TM gap above band 2 of a rectangular photonic crystal of round rods, with plane group pg

Light in the plane of an infinite crystal obeys −∇²E = (2πν)² εE, for the field perpendicular to the plane, where ν is 1 over the vacuum wavelength. The cell is spanned by perpendicular vectors of lengths 1 and 0.8. With centres in fractional coordinates, ε = 12 in discs of radius 0.08 centred at (0, 1/4) and (0, 3/4); ε = 12 in discs of radius 0.11 centred at (0.35, 0.35) and (0.65, 0.85); and ε = 1 elsewhere. Bound max ν₂(k) and min ν₃(k) over the Brillouin zone.

Bounds, including that on |k|, are rounded outwards (lower ones down, upper ones up). So are the percentages that bound gap/midgap, which come from the printed bounds on ν.

Wave vectors are listed in the reciprocal basis, so exp(2πi G·r) is periodic for integers G = (h, j), and |G|² = h² + 1.5625j². The discs fill f = 2×π×0.08²/0.8 ≈ 0.05027 and 2×π×0.11²/0.8 ≈ 0.09503 of the cell. So ε has mean 2.598 and Fourier coefficients 11 × Σ f F S, where F = 2J₁(x)/x at x = 2π|G| × radius, and S is the mean of exp(−2πi G·r) over the centres. These are the first few, with each entry calculated from unrounded values:

G | G² | x | F | S | coefficient
(1, 0) | 1 | 0.50, 0.69 | 0.969, 0.941 | 1, −0.588 | −0.043
(0, 1) | 1.5625 | 0.63, 0.86 | 0.951, 0.910 | 0, 0 | 0
(1, 1) | 2.5625 | 0.80, 1.11 | 0.921, 0.855 | 0, −0.655 + 0.476i | −0.585 + 0.425i
(2, 0) | 4 | 1.01, 1.38 | 0.879, 0.779 | 1, −0.309 | 0.234
(2, 1) | 5.5625 | 1.19, 1.63 | 0.834, 0.703 | 0, 0.769 − 0.559i | 0.565 − 0.411i
(0, 2) | 6.25 | 1.26, 1.73 | 0.815, 0.670 | −1, −0.309 + 0.951i | −0.667 + 0.667i
(1, 2) | 7.25 | 1.35, 1.86 | 0.788, 0.625 | −1, 0.182 − 0.559i | −0.317 − 0.365i

Write [g] for a function's matrix in the kept plane waves. Ritz's method, with [ε], gives upper bounds. By Cauchy–Schwarz, multiplication by a positive g is at least the operator that is [1/g]⁻¹ on those waves and 0 on the rest. Apply that to g = c − ε, with a constant c > 12. The omitted waves then decouple and see ε = c. So replacing [ε] by c − [1/g]⁻¹ gives lower bounds, so long as each omitted wave has |k + G|² ≥ cν².

For example, at k = (1/2, 0) keep the two waves with |k + G|² = 0.25, the next having 1.8125. The better standing wave puts 0.1453 + 0.0039 of its square in the discs, so its Ritz value is ν² ≈ 0.25/(0.1492×12 + 0.8508×1), and ν₁ ≤ 0.308. For ν = 0.263, c ≈ 26.20, and the replacement's larger eigenvalue is c − 1/(0.1492×0.070423 + 0.8508×0.039683) ≈ 3.611, at most |k|²/ν² ≈ 3.614. So ν₁ ≥ 0.263 there.

Symmetry and time reversal leave 1/4 of the zone, a quadrilateral with corners Γ = (0, 0), X = (1/2, 0), Y = (0, 1/2) and S = (1/2, 1/2). There |k| ≤ 0.8004, so c = (least omitted |G| − 0.8004)²/0.62², rounded down, serves up to ν = 0.62. Where a coarse search puts the edges:

waves | next G² | c | ν₂ at Γ | ν₃ at S | time
15 | 6.25 | 7.51 | ≤ 0.510, no lower bound | ≤ 0.535, no lower bound | 4 ms
47 | 18.0625 | 30.9 | [0.475, 0.488] | [0.498, 0.522] | 13 ms
133 | 55.0625 | 114 | [0.4848, 0.4869] | [0.5151, 0.5176] | 75 ms
353 | 140.5625 | 317 | [0.48615, 0.48656] | [0.51674, 0.51727] | 0.9 s

With 353 waves, the symmetry points and corners have:

k | vacuum ν² | ν₂ | ν₃
Γ | 0, 1 (×2) | [0.486, 0.487] | [0.524, 0.525]
X | 1/4 (×2), 29/16 (×4) | [0.301, 0.302] | [0.562, 0.563]
Y | 0.39 (×2), 1.39 (×4) | [0.359, 0.360] | [0.574, 0.576]
S | 0.64 (×4) | [0.406, 0.407] | [0.516, 0.518]

The quadratic form is convex in k. So on a triangle, the top Ritz value in the centre's two lowest states is greatest at a corner, and bounds ν₂ from above. Five triangles give ν₂ ≤ 0.5251:

corners | its ν there
Γ, (0, 1/4), (1/4, 1/4) | 0.5047, 0.4819, 0.4466
Γ, X, (1/4, 1/4) | 0.5251, 0.3296, 0.4426
(0, 1/4), Y, (1/4, 1/4) | 0.4713, 0.3947, 0.4742
(1/4, 1/4), Y, S | 0.4758, 0.3959, 0.4489
(1/4, 1/4), X, S | 0.4466, 0.3184, 0.4617

For ν₃, take the lower-bound form, replace it by its tangent in k at the centre, and add a large penalty, of rank two, on its own two lowest states there. The least eigenvalue is then at most ν₃², and concave in k, so it's least at a corner. Five triangles give ν₃ ≥ 0.4690:

corners | its ν there
Γ, Y, (1/4, 1/4) | 0.4996, 0.5262, 0.5142
Γ, X, (1/4, 1/4) | 0.4935, 0.5471, 0.5228
(1/4, 1/4), Y, S | 0.5053, 0.5495, 0.4690
(1/4, 1/4), X, (1/2, 1/4) | 0.5202, 0.5545, 0.5366
(1/4, 1/4), (1/2, 1/4), S | 0.5247, 0.5330, 0.4758

Now bisect the worst cell repeatedly, each half keeping its parent's bound if that is better.

triangles | max ν₂ ≤ | min ν₃ ≥ | gap/midgap ≥ | time
2 + 2 | 0.5593 | 0.4123 | not proved | 0.6 s
5 + 5 | 0.5251 | 0.4690 | not proved | 1.8 s
20 + 20 | 0.4873 | 0.5103 | 4.6% | 8.8 s
80 + 80 | 0.4866 | 0.5121 | 5.1% | 36 s

So 0.4866 < ν < 0.5121 has no TM mode. Conversely ν₂ ≥ 0.48615 at Γ and ν₃ ≤ 0.5128 at (1/2, 7/16), which encloses both edges and limits the ratio to 5.4%. Before rounding, the cutoff's uncertainty in those two levels makes up 87% of the enclosures' combined width. Those two Ritz states hold 91% and 77% of their electric energy where ε = 12.

TE modes fill this gap: band 1 runs from 0 at Γ to above 0.619 at S.

With 147 waves and other sizes:

radius | max ν₂ | min ν₃
0.065, 0.095 | [0.526, 0.531] | [0.563, 0.568]
0.075, 0.105 | [0.497, 0.501] | [0.526, 0.530]
0.085, 0.115 | [0.472, 0.475] | [0.494, 0.498]
0.095, 0.125 | [0.450, 0.453] | [0.465, 0.469]